A donor in a parabolic dot

The confinement has ω_x = 4, ω_y = 4 and ω_z = 2. In effective atomic units and without spin, H = ½p² + 8x² + 8y² + 2z² − 1/r. Enclose E, the lowest level with L_z = m = 2 and odd parity under z → −z, in the 3D continuum.

Bounds, including intermediate ones, are rounded outwards (lower ones down, upper ones up). Gaps and percentages come from the printed numbers.

Expanded, H = H₀ − 1/r with H₀ = ½p² + 8ρ² + 2z², where ρ² = x² + y². Its transverse frequency is 4. Its spectrum in the sector starts at E₀ = 3·4 + 1.5·2 = 15.

Dropping the harmonic terms leaves the Coulomb level n = 4, so E ≥ −1/32. The tangent 8ρ² ≥ 7.9974 − 1.99875/ρ² turns |m| = 2 into 0.05 and n into 2.05, so dropping the well in z, E ≥ 7.8784. Giving 0.0315p² to the attraction puts its level n = 4 at −0.03125/0.063. Then H₀ − 0.0315p² starts at 15·√0.937 ≥ 14.5198. Together, E ≥ 14.0237. From above, the trial function r³ e^(−λr) with nℓ = 4f has ⟨H⟩ = 0.5λ² − 0.25λ + 135/λ², and λ = 4.1 gives E ≤ 15.4110.

To prove E ≥ ε, show that H − ε has no negative eigenvalue. For a share t of the kinetic energy, write H − ε = [t(p² + λ²)/2 − 1/r] + W. The bracket is diagonal in the Sturmians, which are Coulomb functions with the common exponent λ and ⟨1/r⟩ = 1. Its entries are tλn − 1, with n = radial nodes + ℓ + 1, so only the first few are negative. If W ≥ 0, then W ≥ WP(PWP)⁻¹PW for any projector P (Aronszajn), and with P on a few Sturmians that leaves a finite matrix. For one function φ, with w = ⟨s, Wφ⟩ on each Sturmian s, the determinant changes sign, so that one negative eigenvalue is lifted, if ⟨φ, Wφ⟩ + Σw²/(tλn − 1) < 0. Sturmians left out of a table have w = 0.

Take t = 0.0526, λ = 4.5 and ε = 14.067. Then H₀ − 0.0263p² starts at 15·√0.9474 ≥ 14.600. That is at least ε + tλ²/2 = 14.599575, so W ≥ 0. For the single Sturmian φ with nℓ = 4f,
  Wφ = [17.0532/r − 24.192 + 8ρ² + 2z²]φ.
The table has each operator's element between s and φ at λ = 1. By scaling, w is their sum with the weights −24.192/4.5 = −5.376, 8/4.5³ ≈ 0.087791 and 2/4.5³ ≈ 0.021948, plus 17.0532 for s = φ.
s (nℓ) | overlap | ρ² | z² | w | tλn − 1 | w²/(tλn − 1)
4f | 4 | 60 | 30 | 1.475 | −0.0532 | −40.90
5f | −√2 | −45√2 | −45√2/2 | 1.317 | 0.1835 | 9.452
6f | 0 | 30 | 15 | 2.963 | 0.4202 | 20.89
6h | 0 | −12√5 | 12√5 | −1.767 | 0.4202 | 7.430
7f | 0 | −√30 | −√30/2 | −0.5410 | 0.6569 | 0.4455
7h | 0 | 2√15 | −2√15 | 0.5100 | 0.6569 | 0.3960
The last column and ⟨φ, Wφ⟩ = 1.475 add up to −0.81 < 0. That lifts the bracket's only negative entry, so E ≥ 14.067.

Now P takes all Sturmians with n ≤ N. The upper bound is Rayleigh–Ritz's in the same shells, with its own λ, and both are checked in interval arithmetic.
N | functions | λ | t | lower | upper | gap/binding | seconds, given λ
4 | 1 | 4.5 | 0.0526 | 14.06 | 15.5 | 1.6 | 0.009
5 | 2 | 6 | 0.0362 | 14.074 | 14.84 | 0.84 | 0.01
6 | 4 | 5 | 0.0457 | 14.081 | 14.30 | 0.24 | 0.01
8 | 9 | 5 | 0.04544 | 14.0872 | 14.117 | 0.033 | 0.01
10 | 16 | 6 | 0.03567 | 14.08798 | 14.0924 | 0.0048 | 0.02
13 | 30 | 8 | 0.02306 | 14.08812 | 14.08845 | 3.6e-4 | 0.02
17 | 56 | 12 | 0.01146 | 14.08799 | 14.088341 | 3.9e-4 | 0.03
23 | 110 | 10 | 0.015 | 14.0883404832 | 14.0883404899 | 7.3e-9 | 0.02
λ and t are only roughly tuned in each row, so a row can do worse than an earlier bound. The binding energy obeys 0.9116595101 ≤ E₀ − E ≤ 0.9116595168, and relative gaps use its lower end. The earlier lower bounds fall short of the best upper one by 1550% (free atom), 681% (tangent), 7.1% (shared kinetic energy) and 2.3% (one-function projection). For a host like CdTe (mass 0.1, permittivity 10) the energy unit is 27.2 meV, so this level lies about 24.8 meV below E₀.

Keeping only the lowest angular momenta, at N = 17 and the same λ, with t searched afresh:
max ℓ | its weight in ψ at N = 23 (uncertified) | lower | upper
3 | 0.9021 | 13.88 | 14.62
5 | 0.0914 | 14.0859 | 14.149
7 | 0.0061 | 14.08788 | 14.0936
9 | 3.3e-4 | 14.08788 | 14.08869
11 | 1.6e-5 | 14.08796 | 14.088361

The best Ritz function's moments (uncertified), with the first trial's in brackets, are ⟨1/r⟩ ≈ 0.923 (1.02), ⟨ρ²⟩ ≈ 0.734 (0.892) and ⟨z²⟩ ≈ 0.701 (0.446).

Varying a factor on the confining frequencies:
factor | E₀ | binding at least | at most
0.3 | 4.5 | 0.50431 | 0.50432
0.7 | 10.5 | 0.76453 | 0.76454
1 | 15 | 0.91165 | 0.91166
1.4 | 21 | 1.07669 | 1.07670

The sector's lowest level of H + gρ² is concave in g, and its slope is the mean ⟨ρ²⟩. So the chords between lower bounds at ±g and E ≤ 14.0883404899 enclose that mean.
g | lower at g | lower at −g | mean ≥ | ≤
2 | 15.4763412166 | 12.5172164141 | 0.694 | 0.786
0.2 | 14.2342714496 | 13.9406133521 | 0.7296 | 0.7387
0.02 | 14.1030133123 | 14.0736496958 | 0.73364 | 0.73454